Temple's bound for Li₂H₃⁸⁺ as a piece of the body-centred cubic lattice

Nuclei 1–5, of charges 3, 1, 3, 1, 1, are fixed at (0,2,1), (1,1,0), (2,0,1), (2,2,1) and (3,3,2), in units of 1.5/√3. An electron in ℝ³, at distances r₁, …, r₅ from them, has H = −½Δ − 3/r₁ − 1/r₂ − 3/r₃ − 1/r₄ − 1/r₅ in atomic units. We enclose its ground energy E from a trial function's mean ⟨H⟩ and variance σ².

Bounds are rounded outwards (lower ones down, upper ones up), and gaps come from the printed numbers. Each basis's ⟨H⟩ and Eckart's numerator are rounded up, and ρ and Eckart's denominator down.

The point group Cs makes the sites within {1,3} equivalent. The distances, which the sums use unrounded, are
site | to 1 | to 2 | to 3 | to 4 | to 5 | others' charge/distance, summed | ⟨H⟩ in its 1s orbital
1 | 0 | 1.5 | 2.45 | 1.73 | 2.87 | 2.82 | −7.32
2 | 1.5 | 0 | 1.5 | 1.5 | 3 | 5.00 | −4.92
4 | 1.73 | 1.5 | 1.73 | 0 | 1.5 | 4.80 | −4.84
5 | 2.87 | 3 | 2.87 | 1.5 | 0 | 3.09 | −3.48

The ground state has no node, so the group leaves it unchanged, and all trial functions below are invariant too. If ρ is at most the next level of that symmetry, then ⟨(H−E)(H−ρ)⟩ ≥ 0, so E ≥ ⟨H⟩ − σ²/(ρ − ⟨H⟩) once ⟨H⟩ < ρ. Birman–Schwinger with N Sturmian shells on each of the 5 sites and a bounded tail certifies these floors under the first three such levels:
N | lowest | second | third | time
2 | −12.6 | −7.03 | −6.78 | 20 ms
4 | −8.95 | −5.57 | −4.67 | 20 ms
6 | −7.96 | −5.33 | −4.53 | 60 ms
8 | −7.67 | −5.25 | −4.51 | 0.3 s
11 | −7.527 | −5.196 | −4.502 | 2.4 s
So take ρ = −5.2.

As a first trial function u, add up
3e^(−rᵢ²) + 10e^(−8rᵢ²) for i = 1,3;
e^(−r₂²).
With T = −½Δ and V = T − H, normalized u has ⟨T⟩ = 3.65, ⟨V⟩ = 10.77, ‖Tu‖² = 50.9, 2⟨Tu,Vu⟩ = 147.8 and ⟨V²⟩ = 171.9. So ⟨H⟩ is in [−7.12, −7.11] and σ² = ‖Hu‖² − ⟨H⟩² ≈ 50.9 − 147.8 + 171.9 − 50.6, from unrounded integrals, is at most 24.4, which gives E ≥ −7.12 − 24.4/1.91 ≥ −19.9.

Now give each site Gaussians with exponents 0.2×2.5ʲ, j = 0–31 for s, 1–10 for p, 1–6 for d and 2–4 for f, and keep their combinations of that symmetry; the interval integrals take 5.9 s. Temple uses the Ritz vector, and Lehmann's bound is Temple's maximized over the basis, which grows in j or in angular momentum, whichever gives the smaller σ². The split is the percentage of σ² within 0.04 of a site, from 0.04 to 0.4, and beyond 0.4 (uncertified).
basis | size | ⟨H⟩ | σ² ≤ | split | Temple | Lehmann | its gap/(−E)
s, j≤3 | 16 | −6.983 | 18.3 | 38/53/9 | −17.25 | −10.85 | 52%
s, j≤6 | 28 | −7.372 | 14.4 | 86/13/1 | −14.01 | −9.80 | 33%
s, j≤10 | 44 | −7.385 | 3.06 | 93/2/5 | −8.79 | −8.42 | 14%
s, j≤15 | 64 | −7.385 | 0.507 | 60/7/33 | −7.62 | −7.60 | 2.9%
s, j≤20 | 84 | −7.3851 | 0.239 | 16/14/70 | −7.495 | −7.457 | 0.97%
sp, j≤20 | 174 | −7.4218 | 0.0469 | 64/3/33 | −7.443 | −7.442 | 0.27%
sp, j≤25 | 194 | −7.42183 | 0.0203 | 17/7/76 | −7.4310 | −7.4284 | 0.089%
spd, j≤25 | 278 | −7.42357 | 0.00416 | 72/3/25 | −7.4255 | −7.4254 | 0.025%
spd, j≤31 | 302 | −7.423571 | 0.00139 | 17/9/74 | −7.42420 | −7.42411 | 0.0073%
spdf, j≤31 | 359 | −7.423625 | 0.000431 | 47/9/44 | −7.42382 | −7.42381 | 0.0025%
In the last row Temple's bound is 0.000431/2.22 ≈ 0.00019 under ⟨H⟩, and beats the Sturmian floor −7.527.

Raising the top exponent from 1907 to 186265 divides σ² by 6.0 and lifts Temple's bound by 1.2, while the unrounded ⟨H⟩ moves by 6×10⁻⁵. A missing cusp costs variance in proportion to (charge × ψ)² at the site. The best ψ has |ψ| = 2.0 at {1,3}, |ψ| = 0.16 at {2}, |ψ| = 0.091 at {4} and |ψ| = 0.0031 at {5}, which, counting every site, predicts shares of 100%, <1%, <1% and <1%; within 0.04 of the sites, the row s, j≤10 has 100%, <1%, <1% and <1%. In the row s, j≤3, Lehmann's vector cuts Temple's error, measured from −7.423625, 2.9-fold although only 42% of it is the wanted state; 49% is the last row's second Ritz state, at −5.16.

Leaving out some of the 359 functions moves the two unrounded bounds as follows:
left out | ⟨H⟩ rises by | Lehmann falls by
j>10 | 5.5×10⁻⁵ | 0.23
exponents up to 0.5 | 0.0014 | 0.0025
p | 0.015 | 0.011
d | 0.0012 | 0.0026
f | 5.4×10⁻⁵ | 0.00030
those on {1,3} | 1.1 | 0.80
those on {2} | 0.0013 | 0.0022
those on {4} | 0.00050 | 0.00075
those on {5} | 1.1×10⁻⁶ | 6.4×10⁻⁶

With ρ = −7.03 from N = 2, Temple's last gap would be 0.0011 in place of 0.00019. Ignoring symmetry, ρ couldn't exceed the first excited level, about −7.310 (uncertified), which would widen the gap at least 19-fold. Lehmann's method with two levels under ρ = −4.51 gives E ≥ −7.42377. Its floor for the second level of this symmetry, with the second Ritz value, puts that level in [−5.15987, −5.15913], which is [2.26375, 2.26464] above E. By Eckart's inequality, at most (⟨H⟩ − E)/(ρ − E) ≤ 0.00015/2.22 ≤ 6.8×10⁻⁵ of the last Ritz vector's squared norm lies outside the true state. Altogether −7.42377 ≤ E ≤ −7.423625.